Free energy of a mixed-spin Heisenberg cluster of six sites

Quantum spins a, b, c, d of size 3/2 and e, f of size 1 have H = ΣJ S·S′ = 2 a·c + a·e + a·f + b·e + b·f + c·e + c·f + d·e + d·f. With ħ and Boltzmann's constant 1, bound F = −T ln Z at T = 5.

Bounds are rounded outwards (lower ones down, upper ones up), and the gaps between them come from the printed numbers.

There are 4⁴ × 3² = 2304 states. With X = S(S + 1) = 15/4 and 2, the means mₙ of Hⁿ over them are m₁ = 0, m₂ = ΣJ²XX′/3 = (4×(15/4)² + 8×2×(15/4))/3 = 155/4 and, with two triangles, ace and acf, m₃ = (2/3)ΣΠ(JX) − ΣJ³XX′/6 = (2/3)(2×225/4) − (345/2)/6 = 185/4. Exact integer traces give the next ones as 188975/48, 101005/8, 115512925/192, 202895875/64.

Adding angular momenta, 2 a·c ≥ −15/2, e·(a + b + c + d) ≥ −7 and f·(a + b + c + d) ≥ −7, so H ≥ −43/2. Parallel spins give the ceiling 33/2.

Z/2304 is the mean over the spectrum of φ(x) = exp(−(1/5)x), whose derivatives alternate in sign. A Gauss, Radau or Lobatto rule replaces the spectrum by a few weighted nodes with the same first K moments. It fixes none, one or both of those two ends as nodes, and the others are the roots of an orthogonal polynomial. By Hermite's remainder it overestimates Z if it has a node at −43/2, and otherwise underestimates it.
K = 2: Radau gives (155/2004) φ(−43/2) + 0.9227 φ(155/86) ≈ 5.7003 + 0.6434, so F ≥ −47.950.
   Radau gives 0.8754 φ(−155/66) + (155/1244) φ(33/2) ≈ 1.4002 + 0.0046, so F ≤ −40.411.
K = 3: Lobatto gives 0.033266 φ(−43/2) + 0.8828 φ(−60/79) + 0.08398 φ(33/2) ≈ 2.4517 + 1.0276 + 0.0031, so F ≥ −44.951.
   Gauss, from the roots of 124x² − 148x − 4805, gives 0.5477 φ(−5.657) + 0.4523 φ(6.850) ≈ 1.698 + 0.115, so F ≤ −41.686.
K = 4: Radau, from the roots of 41772x² − 172676x − 1397305, gives 0.0102366 φ(−43/2) + 0.6435 φ(−4.075) + 0.34626 φ(8.2088) ≈ 0.7544 + 1.4538 + 0.0670, so F ≥ −42.823.
   Radau, from the roots of 19884x² + 70524x − 549145, gives 0.38226 φ(−7.3198) + 0.5810 φ(3.773) + 0.03672 φ(33/2) ≈ 1.6525 + 0.2732 + 0.0014, so F ≤ −41.992.
K = 5: Lobatto, from the roots of x² + 0.9183x − 29.61, gives 0.004392 φ(−43/2) + 0.4772 φ(−5.920) + 0.4900 φ(5.002) + 0.02841 φ(33/2) ≈ 0.324 + 1.559 + 0.180 + 0.001, so F ≥ −42.336.
   Gauss, from the roots of x³ − 2.5773x² − 98.523x + 53.619, gives 0.23322 φ(−9.0134) + 0.60611 φ(0.53823) + 0.1607 φ(11.05) ≈ 1.4147 + 0.5443 + 0.0176, so F ≤ −42.118.
K = 6: Radau, from the roots of x³ − 6.4468x² − 82.528x + 183.06, gives 0.0018708 φ(−43/2) + 0.32578 φ(−7.594) + 0.55597 φ(2.002) + 0.11638 φ(12.04) ≈ 0.1379 + 1.4878 + 0.3725 + 0.0105, so F ≥ −42.200.
   Radau, from the roots of x³ + 4.8603x² − 72.144x − 151.79, gives 0.13953 φ(−10.396) + 0.54658 φ(−1.9505) + 0.29538 φ(7.4858) + 0.018510 φ(33/2) ≈ 1.116 + 0.807 + 0.066 + 0.001, so F ≤ −42.152.

Twenty traces took 3 s. Gaps are relative to −T ln 2304 − F, which is 3.45 at the last row's midpoint, and K = 11 is skipped.
K | F ≥ | F ≤ | gap
6 | −42.200 | −42.152 | 1.4%
7 | −42.1703 | −42.1611 | 0.27%
8 | −42.1647 | −42.1630 | 0.049%
9 | −42.16363 | −42.16337 | 0.0075%
10 | −42.163473 | −42.163433 | 0.0012%
12 | −42.16344328 | −42.16344261 | 1.9×10⁻⁵%
For the lower bound at K = 6, the bond-by-bond floor −55/2 gives −42.231, and the floor −15.51 from a certified diagonalization gives −42.178.

The susceptibility has χT = tr M²e^(−H/T)/Z, with M = ΣSᶻ. The same rules bound that trace, on the spectrum weighted by M², and it is divided by the opposite bound on Z. The mean of M² over all states is ΣX/3 = 19/3, that of M²H is (2/9)ΣJXX′ = 235/12, and higher powers of H give 5845/18, 127025/48, 6193235/144, 31281805/64. With K = 12:
T | F ≥ | F ≤ | χT ≥ | χT ≤
20 | −155.795 | −155.794 | 5.450 | 5.451
10 | −79.266 | −79.265 | 4.745 | 4.746
5 | −42.164 | −42.163 | 3.746 | 3.747
5/2 | −25.365 | −25.363 | 2.686 | 2.689
5/4 | −19.14 | −18.89 | 1.57 | 2.64